Two-sided Dirac bounds for a quark with scalar confinement

In the continuum in two dimensions (ħ = c = 1, unit mass), the radial Dirac equations are G′ + κG/r = (1 + S + E − V)F and F′ − κF/r = (1 + S − E + V)G, with V = −0.3/r and S = 0.05 ln(1 + r). The less singular solution is taken at r = 0. Bound the lowest level above −1 for κ = −1/2, κ = −3/2 and κ = 1/2. Errors are relative to E.

Bounds are rounded outwards (lower ones down, upper ones up). Errors come from the printed numbers.

Eliminating F shows that Q = ∫[(G′ + κG/r)²/(1 + S + E − V) + (1 + S − E + V)G²] dr vanishes on an eigenfunction. Its denominator is positive for E > −1, as V ≤ S. Completing the square with any guess y(r) for −F/G gives Q ≥ ∫(1 + y²)(L − E)G² dr, where L = V + ((1 + S)(1 − y²) + y′ − 2κy/r)/(1 + y²). So E ≥ inf L. Since Q falls as E rises, any G with Q < 0 at a trial energy puts a level below it (Talman's minimax). Averages are taken in G². From a simple start, and with coefficients from convex optimization, each step adds the term that does best and can be rounded and proved in interval arithmetic, with near ties going to the shorter formula. A few of the others, picked by rank, are compared with it, using unrounded and uncertified optima. The tables give L at a few radii, the lower bound's error, and the time to round and prove it. Errors are measured from the middle of a validated node count's interval.

Take κ = −1/2.
1. With y = 0.35, L = V + (0.8775(1 + S) + 0.35/r)/1.1225 ≥ 0.819, tightest at r ≈ 0.72.
2. Adding e^(−0.5r) removes 97% of the error. That gain would be 99% as large with r e^(−0.2r) and 41% with r/√(0.25 + r²). With y = 0.3694 − 0.0357e^(−0.5r), y′ + y/r = 0.3694/r + 0.01785(r − 2)e^(−0.5r)/r and L ≥ 0.83112, tightest at r ≈ 0.26 and 1.7.
3. Adding r/√(4 + r²) removes 64% of the error. That gain would be 33% as large with r/(0.25 + r²) and 11% with r/(0.05 + r). With y = 0.386 − 0.05266e^(−0.5r) − 0.0141r/√(4 + r²), y′ + y/r = 0.386/r + 0.02633(r − 2)e^(−0.5r)/r − 0.0141(8 + r²)/(4 + r²)^(3/2) and L ≥ 0.83139, tightest at r ≈ 0.97.
4. Adding 1/(5 + r) removes 36% of the error. That gain would be 93% as large with e^(−0.2r) and 67% with r/(4 + r²). With y = 0.394 − 0.05e^(−0.5r) − 0.01565r/√(4 + r²) − 0.05329/(5 + r), y′ + y/r = 0.394/r + 0.025(r − 2)e^(−0.5r)/r − 0.01565(8 + r²)/(4 + r²)^(3/2) − 0.26645/(r(5 + r)²) and L ≥ 0.831446, tightest at r ≈ 0.66 and 2.4.
A node count gives 0.8315434 < E < 0.8315436.
step | L(0.08) | L(0.43) | L(1.1) | L(2.3) | L(5) | error | time
1 | 0.932 | 0.823 | 0.821 | 0.834 | 0.854 | 1.5% | 20 ms
2 | 0.83245 | 0.83125 | 0.83127 | 0.83138 | 0.83748 | 0.051% | 0.1 s
3 | 0.83142 | 0.83145 | 0.83139 | 0.83147 | 0.83543 | 0.018% | 0.2 s
4 | 0.831457 | 0.831467 | 0.831493 | 0.831450 | 0.83415 | 0.012% | 0.4 s
G = √r e^(−0.76r) has ⟨V + S⟩ ≈ −0.417542 and ⟨0.76²/(1.8396 + S − V)⟩ ≈ 0.257092, whose sum is below −0.1604, so E ≤ 0.8396 (0.97%). G = r^0.41 e^(−0.674r) has ⟨V + S⟩ ≈ −0.4543654 and ⟨(0.09/r + 0.674)²/(1.83169 + S − V)⟩ ≈ 0.2860514, whose sum is below −0.16831, so E ≤ 0.83169 (0.018%). The Schrödinger equation gives about 0.8635, rest mass included, which these bounds exclude even without the node count.

Take κ = −3/2.
1. With y = 0.16, L = V + (0.9744(1 + S) + 0.48/r)/1.0256 ≥ 1.0683, tightest at r ≈ 4.4.
2. Adding 1/(10 + r) removes 96% of the error. That gain would be 98% as large with e^(−0.2r). With y = 0.249 − 1.365/(10 + r), y′ + 3y/r = 0.747/r − 2.73(15 + r)/(r(10 + r)²) and L ≥ 1.07483, tightest at r ≈ 3.3 and 9.6.
3. Adding r/√(4 + r²) removes 89% of the error. That gain would be 87% as large with r/(0.25 + r²). With y = 0.236 − 1.3258/(10 + r) + 0.010496r/√(4 + r²), y′ + 3y/r = 0.708/r − 2.6516(15 + r)/(r(10 + r)²) + 0.010496(16 + 3r²)/(4 + r²)^(3/2) and L ≥ 1.075067, tightest at r ≈ 1.1, 3.3 and 7.1.
A node count gives 1.0750954 < E < 1.0750955.
step | L(1) | L(3) | L(5.1) | L(8.1) | L(10) | error | time
1 | 1.1510 | 1.0719 | 1.0689 | 1.0757 | 1.0808 | 0.63% | 20 ms
2 | 1.08295 | 1.07486 | 1.07492 | 1.07487 | 1.07485 | 0.025% | 0.1 s
3 | 1.075073 | 1.075070 | 1.075078 | 1.075075 | 1.075156 | 0.0026% | 0.3 s
G = r^(3/2) e^(−0.35r) has ⟨V + S⟩ ≈ 0.0207757 and ⟨0.35²/(2.07557 + S − V)⟩ ≈ 0.0547877, whose sum is below 0.07557, so E ≤ 1.07557 (0.044%). G = r^1.68 e^(−0.395r) has ⟨V + S⟩ ≈ 0.0191688 and ⟨(0.18/r − 0.395)²/(2.07524 + S − V)⟩ ≈ 0.0560695, whose sum is below 0.07524, so E ≤ 1.07524 (0.013%).

Take κ = 1/2.
1. With y = −0.35, L = V + (0.8775(1 + S) + 0.35/r)/1.1225 ≥ 0.81, tightest at r ≈ 0.72.
2. Adding r/(0.5 + r) removes 99% of the error. That gain would be 92% as large with r/√(4 + r²). With y = −2.02 + 2.22r/(0.5 + r), y′ − y/r = 2.02/r − 8.88r/(1 + 2r)² and L ≥ 1.0666, tightest at r ≈ 5.2.
3. Adding r/(25 + r²) removes 42% of the error. That gain would be 84% as large with r e^(−5r). With y = −2.07 + 2.3r/(0.5 + r) − 0.23r/(25 + r²), y′ − y/r = 2.07/r − 9.2r/(1 + 2r)² + 0.46r²/(25 + r²)² and L ≥ 1.0678, tightest at r ≈ 1.1, 3.7 and 8.3.
A node count gives 1.06946 < E < 1.06947.
step | L(0.7) | L(2.4) | L(4.6) | L(7.4) | L(10) | error | time
1 | 0.82 | 0.83 | 0.85 | 0.87 | 0.88 | 24% | 10 ms
2 | 1.0748 | 1.0690 | 1.0667 | 1.0678 | 1.0708 | 0.27% | 0.2 s
3 | 1.0730 | 1.0684 | 1.0680 | 1.0680 | 1.0681 | 0.16% | 0.2 s
G = r^(3/2) e^(−0.39r) has ⟨V + S⟩ ≈ 0.008374 and ⟨(2/r − 0.39)²/(2.0708 + S − V)⟩ ≈ 0.062337, whose sum is below 0.0708, so E ≤ 1.0708 (0.12%).

Without the node counts, the best bounds above put E(−3/2) − E(−1/2) between 0.24337 and 0.24380, and E(1/2) − E(−3/2) between −0.0075 and −0.0042, which fixes the sign of this spin–orbit splitting.